Sum-rule bounds on the polarizability of H₂BCH₂⁻

H₂BCH₂⁻ has the twofold axis z pointing from B to C, and its two ends twisted by τ from the planar (yz) form. It has B–H = 1.24 Å, B–C = 1.46 Å, C–H′ = 1.11 Å, ∠HBC = 122°, ∠H′CB = 124° and τ = 0°. Ĥ is the Coulomb Hamiltonian of 8 electrons (8 more are frozen) in 8 orbitals: 1b₂² 5a₁² 2b₂² 1b₁² of Hartree–Fock (RHF) in aug-cc-pVDZ, and the 4 virtual combinations spanning their coupled response to an electric field along x. Its rounded integrals define a finite-basis problem, not the continuum one. Energies are in Eh, with totals counted from E(RHF) = −64.841 Eh. The Fock levels are 1b₂ −0.330, 5a₁ −0.257 (36% on C), 2b₂ −0.211 (53% on H), 1b₁ −0.070 (67% on C), v₁ 0.244, v₂ 0.418, v₃ 0.469 and v₄ 0.618. Percentages are uncertified weights of orbitals on sets of like atoms and, below, of vectors in excitations i → a of the RHF determinant (only the largest are listed).

ψ is the lowest of 468 ¹A₁ states (in C₂v). An excited state n, at ω above it, has strength s = |⟨n|X|ψ⟩|², where X sums the electrons' coordinates. Bound α_xx = 2Σs/ω in atomic units, from the sums m_k = Σsωᵏ, which are expectation values in ψ, and a sharp floor under ω. Bounds are rounded outwards. Widths are taken from the printed bounds; other table entries, intermediate steps and diagnostics use unrounded values.

X takes ψ into 432 excited ¹B₁ states, as 58% 1b₁ → v₁, 12% 2b₂ → v₄ and 11% 1b₂ → v₃. The lowest (97% 1b₁ → v₁) has ω ≥ Δ = 0.149. Both ψ and Δ come from an untimed diagonalization, and are then verified. The sums are m₀ = 7.54178, m₁ = 2.55955, m₂ = 1.19215 and m₃ = 0.646881. Putting every ω at Δ gives Unsöld's α_xx ≤ 2m₀/Δ = 15.084/0.149 ≈ 102. The mean is a₁ = m₁/m₀ = 0.33938, so by convexity α_xx ≥ 15.084/0.33938 ≈ 44.4. With the variance b₁² = m₂/m₀ − a₁² ≈ 0.04289, the worst case is a 2×2 matrix with elements a₁, b₁ and a* that has one level at Δ. That needs a* = 0.149 + 0.04289/(0.33938 − 0.149) ≈ 0.3743, so α_xx ≤ 15.084/(0.33938 − 0.04289/0.3743) ≈ 67.2. From m₃ the true element is a₂ ≈ 0.4096, and 15.084/(0.33938 − 0.04289/0.4096) ≈ 64.2 is a lower bound again. In general the sums through m_2k fix k Lanczos steps, and α_xx = 2m₀/(a₁ − b₁²/(a₂ − b₂²/…)). As the derivatives of 1/ω alternate in sign, this is too low when cut off after a_k (Gauss), and too high when closed by the a* that puts a pole at Δ (Radau):
k | a_k | b_k | a* | α_xx ≥ | ≤ | width/middle
1 | 0.3394 | 0.2071 | 0.3743 | 44.4 | 67.2 | 41%
2 | 0.4096 | 0.1403 | 0.7067 | 64.2 | 66.5 | 3.5%
3 | 0.9189 | 0.4017 | 0.9095 | 65.90 | 66.33 | 0.65%
4 | 1.335 | 0.5501 | 0.8607 | 66.16 | 66.29 | 0.20%
5 | 1.526 | 0.6612 | 0.8066 | 66.226 | 66.269 | 0.065%
6 | 2.090 | 0.7483 | 0.5854 | 66.237 | 66.252 | 0.023%

The 6 steps take 2 ms. At k = 2, Gauss puts the rounded strengths 4.401 at 0.164 and 3.141 at 0.585, and Radau 3.972 at 0.149, 3.233 at 0.528 and 0.336 at 0.779. The uncertified spectrum's main lines are 3.98 at 0.150 (97% 1b₁ → v₁), 0.846 at 0.461 (97% 5a₁ → v₂) and 1.85 at 0.578 (81% 1b₂ → v₃). Radau's pole at Δ gives 80% of its bound, and the real level 80% of α_xx. The upper side has 9.3% of the unrounded slack. The oscillator strengths sum to 2m₁ = 5.12, against 8 active electrons.

For comparison, coupled Hartree–Fock with all electrons and all of aug-cc-pVDZ gives α_xx = 63.4 (uncertified). At a frequency ν < 0.149, 2/ω becomes 1/(ω − ν) + 1/(ω + ν). At k = 6, the ν² coefficient of α_xx lies in [2407.2, 2414.1], and α_xx(ν) in:
ν | k = 1 | k = 2 | k = 6
0.045 | [45.2, 72.7] | [68.6, 71.9] | [71.585, 71.619]
0.089 | [47.7, 97.9] | [86.7, 96.4] | [95.47, 95.70]
0.13 | [52.0, 242.8] | [154, 238] | [227.4, 233.1]

Changing B–C from 1.46 Å, with new orbitals:
B–C | Δ | m₀ | a₁ | b₁ | α_xx at k = 1 | at k = 6
1.30 Å | 0.178 | 7.093 | 0.3684 | 0.192 | [38.5, 52.7] | [51.9483, 51.9564]
2.30 Å | 0.075 | 8.303 | 0.2502 | 0.245 | [66.3, 156.1] | [152.04, 152.17]

So α_xx rises at each step from 1.30 Å to 2.30 Å.